Casimir bounds for Ni₈ as a pair of butterflies linked at the wing tips

All 8 sites are Ni²⁺ (s = 1). H = Σ J Sᵢ·Sⱼ over 12 bonds (model values, cm⁻¹):
J = 20 on 1–3, 1–4, 2–3, 2–4, 5–7, 5–8, 6–7, 6–8
J = 10 on 3–7, 4–8
J = −8 on 1–2, 5–6
Bound E₀, the lowest of its 6561 energies, by splitting H into solvable pieces.

Bounds are rounded outwards (lower ones down, upper ones up). Gaps, the slack and its shares come from the printed numbers.

If H is a sum of pieces, E₀ is at least the sum of their lowest eigenvalues. S(A) sums the spins on the sites A, so S(A)² = Σ s(s+1) + 2Σ Sᵢ·Sⱼ. Two such spins of sizes a and b, coupled to c (written a ⊗ b → c), have S(A)·S(B) = [c(c+1) − a(a+1) − b(b+1)]/2. Images are under the 16 symmetries generated by (5 6), (3 4)(7 8), (1 2) and (1 5)(2 6)(3 7)(4 8).

Minimizing each bond, E₀ ≥ −2×8×1×1 − 8×20×1×(1 + 1) − 2×10×1×(1 + 1) = −376. That would need S₃·S(1,2,7) = −3×2 = −6, below its minimum −4.

A star is a site with some of its neighbours. A linear program shares the couplings among stars:
  5 S₃·S(1,2,7) ≥ −5×1×(3 + 1) = −20; likewise S₄·S(1,2,8), S₇·S(3,5,6) and S₈·S(4,5,6)
  15 S₁·S(3,4) ≥ −15×1×(2 + 1) = −45; likewise S₂·S(3,4), S₅·S(7,8) and S₆·S(7,8)
  −8 S₁·S₂ ≥ −8×1×1 = −8; likewise S₅·S₆
Pairs in several pieces get their full J: 15 + 5 = 20 on 1–3; 2×5 = 10 on 3–7 (and pairs equivalent by symmetry). So E₀ ≥ −4×20 − 4×45 − 2×8 = −276. Triangles such as S(1,2,3)² gain nothing. Bicliques such as S(1,2)·S(3,4) gain nothing.

Any state's mean energy bounds E₀ from above. A collinear state with 3, 4, 5, 6 down satisfies every bond and gives −8×20 − 2×10 − 2×8 = −196. In a coupled state Sᵢ acts as gᵢS(A) (projection theorem), with g = 1 at first. Joining A to B adds the energy K times the product S(A)·S(B), where K = Σ J gᵢgⱼ over the bonds between them:
  Align S(1,2) to 2: g = 1/2, inner bonds −8×1 = −8.
  Align S(3,4) to 2: g = 1/2.
  Align S(5,6) to 2: g = 1/2, inner bonds −8×1 = −8.
  Align S(7,8) to 2: g = 1/2.
  S(1,2) with S(3,4), 2 ⊗ 2 → 0: product (0 − 6 − 6)/2 = −6, K = 4×20×(1/2)×(1/2) = 20, energy −120.
  S(5,6) with S(7,8), 2 ⊗ 2 → 0: product (0 − 6 − 6)/2 = −6, K = 4×20×(1/2)×(1/2) = 20, energy −120.
So E₀ ≤ −2×8 − 2×120 = −256, with S = 0.

method | certified E₀ | relative gap to −263.55
12 bonds | ≥ −376.00 | 43%
+ 32 stars | ≥ −276.00 | 4.7%
+ 4 triangles | ≥ −276.00 | 4.7%
+ 2 bicliques | ≥ −276.00 | 4.7%
+ mixtures of S(A)², S(B)², S(A)·S(B) (<0.1 s) | ≥ −276.00 | 4.7%
SDP, ⟨O†O⟩ ≥ 0 for O linear in the spins (7 moments, <0.1 s) | ≥ −392.01 | 49%
SDP, O quadratic (67 moments, 0.1 s) | ≥ −264.42 | 0.33%
collinear | ≤ −196.00 | 26%
coupled | ≤ −256.00 | 2.9%
diagonalization (blocks ≤ 280, <0.1 s) | −263.56 to −263.55 | 0

Uncertified ⟨Sᵢ·Sⱼ⟩, averaged over images, in the ground state (coupled state in brackets): 1.000 (1.000) on 1–2, −1.459 (−1.500) on 1–3, −0.707 (0.000) on 3–7. The last split's slack, −263.55 + 276 = 12.45, divides among its pieces by how far their means in that state (from unrounded correlations) exceed their minima:
piece | mean | minimum | share with images
5 S₃·S(1,2,7) | −18.12 | −20 | 60%
15 S₁·S(3,4) | −43.77 | −45 | 40%
−8 S₁·S₂ | −8 | −8 | 0%

Diagonalization finds S = 0 for the ground state. It puts other total spins, led by 1, above −250.60, so at least 12.95 cm⁻¹ higher.